How low can the lattice energy of rigid-ion Ti₂N₂O be, over all crystal structures?

Ions are modelled as classical hard spheres with central point charges: Ti⁴⁺ of radius 0.6 Å, N³⁻ of radius 1.45 Å and O²⁻ of radius 1.4 Å. Two ions that don't overlap have the energy Z_i Z_j/r, with r in Å, so the unit is e²/(4πε₀ Å), about 14.4 eV. The radii only define a model, which needn't reproduce a real compound. Bound E₀, the infimum of the Ewald energy per formula unit over all periodic arrangements with the composition Ti₂N₂O, at any density and with any cell.

Bounds are rounded outwards (lower ones down, upper ones up). Gaps come from the printed bounds.

Onsager spreads each charge over its ion's surface. By Newton's theorem no pair energy changes, and the total with the self-energies Z²/(2R) is a nonnegative field energy. So E₀ ≥ −(32/0.6 + 18/1.45 + 4/1.4)/2 ≈ −(53.3333 + 12.4138 + 2.8571)/2 ≥ −34.4. Shells of like sign may overlap, since that only lowers their repulsion. So the cations' shells can grow by δ if the anions' shrink by δ. The best δ solves 32/(0.6 + δ)² = 18/(1.45 − δ)² + 4/(1.4 − δ)², and δ = 0.52 gives E₀ ≥ −(32/1.12 + 18/0.93 + 4/0.88)/2 ≈ −(28.5714 + 19.3548 + 4.5455)/2 ≥ −26.24.

The contact distances are Ti–Ti 1.2, Ti–N 2.05, Ti–O 2, N–N 2.9, N–O 2.85, O–O 2.8, and the radius ratios are 0.41 and 0.43. Each structure type (or its antitype) below has its free parameters tuned within a range and is shrunk until ions touch. Only the nearest shells are listed.
type | N around Ti | O around Ti | touching, to 0.5% | volume (Å³) | E, at most
La₂O₂S (c/a = 1.75) | 3 at 2.05, 1 at 2.44 | 3 at 2.61, 3 at 4.36 | Ti–N, N–N, N–O | 64.8 | −20.61
The first is P-3m1 with a = 3.495 and c/a = 1.753, Ti at (1/3, 2/3, 0.271), N at (1/3, 2/3, 0.67), O at (0, 0, 0).
The La₂O₂S type lies 5.63 above the better smearing bound. No shells overlap in it, so all of that is field energy.

More generally, replace each pair energy by a smooth h_ij(r) that is no larger beyond contact. If the matrix of Fourier transforms ĥ_ij(k) is positive semidefinite, the sum of h over all pairs and self-pairs is a sum of squares over k, so E₀ ≥ −[2h_TiTi(0) + 2h_NN(0) + h_OO(0)]/2. A semidefinite program takes h_ij as a Gaussian-smoothed pair energy plus a polynomial in r² times a Gaussian, and interval arithmetic verifies it. Its dual is the relaxed optimum, a set of neighbour shells (uncertified, and counted only above 0.02 neighbours) that no crystal need have. Gaps are relative to the best lattice energy found.
method | N touching Ti | O touching Ti | h_TiTi(0), h_NN(0), h_OO(0) | lower bound | gap | seconds (per Gaussian width)
ionic radii | – | – | 26.667, 6.207, 2.857 | −34.4 | 67% | –
shifted radii | – | – | 14.286, 9.677, 4.545 | −26.24 | 27% | –
degree 3 | 5.17 | 1.75 | 11.194, 9.617, 4.509 | −23.07 | 12% | 1.1
degree 7 | 4.61 | 1.58 | 10.710, 9.515, 4.468 | −22.46 | 9.0% | 1.6
degree 15 | 4.54 | 1.56 | 10.754, 9.432, 4.427 | −22.40 | 8.7% | 2.4
degree 23 | 4.54 | 1.56 | 10.756, 9.429, 4.426 | −22.40 | 8.7% | 6.3
So −22.40 ≤ E₀ ≤ −20.61.

nearest shells | relaxed optimum | La₂O₂S type
Ti around Ti | 12.5 at 3.28, 1.51 at 4.02 | 9 at 3.46–3.50, 3 at 3.89
N around Ti | 4.54 at 2.05, 9.07 at 3.67 | 3 at 2.05, 1 at 2.44
O around Ti | 1.56 at 2.00, 3.2 at 3.62 | 3 at 2.61, 3 at 4.36
N around N | 9.39 at 2.90, 8.4 at 4.32 | 3 at 2.90, 6 at 3.50
O around N | 4.36 at 2.85, 2.07 at 4.26 | 3 at 2.86, 3 at 4.51
O around O | 3.86 at 4.21, 7.92 at 5.18 | 6 at 3.50, 6 at 6.05
Without the hard cores between like charges, the bound falls to −23.43, and the optimum has N–N pairs at 2.46 and N–O pairs at 2.39.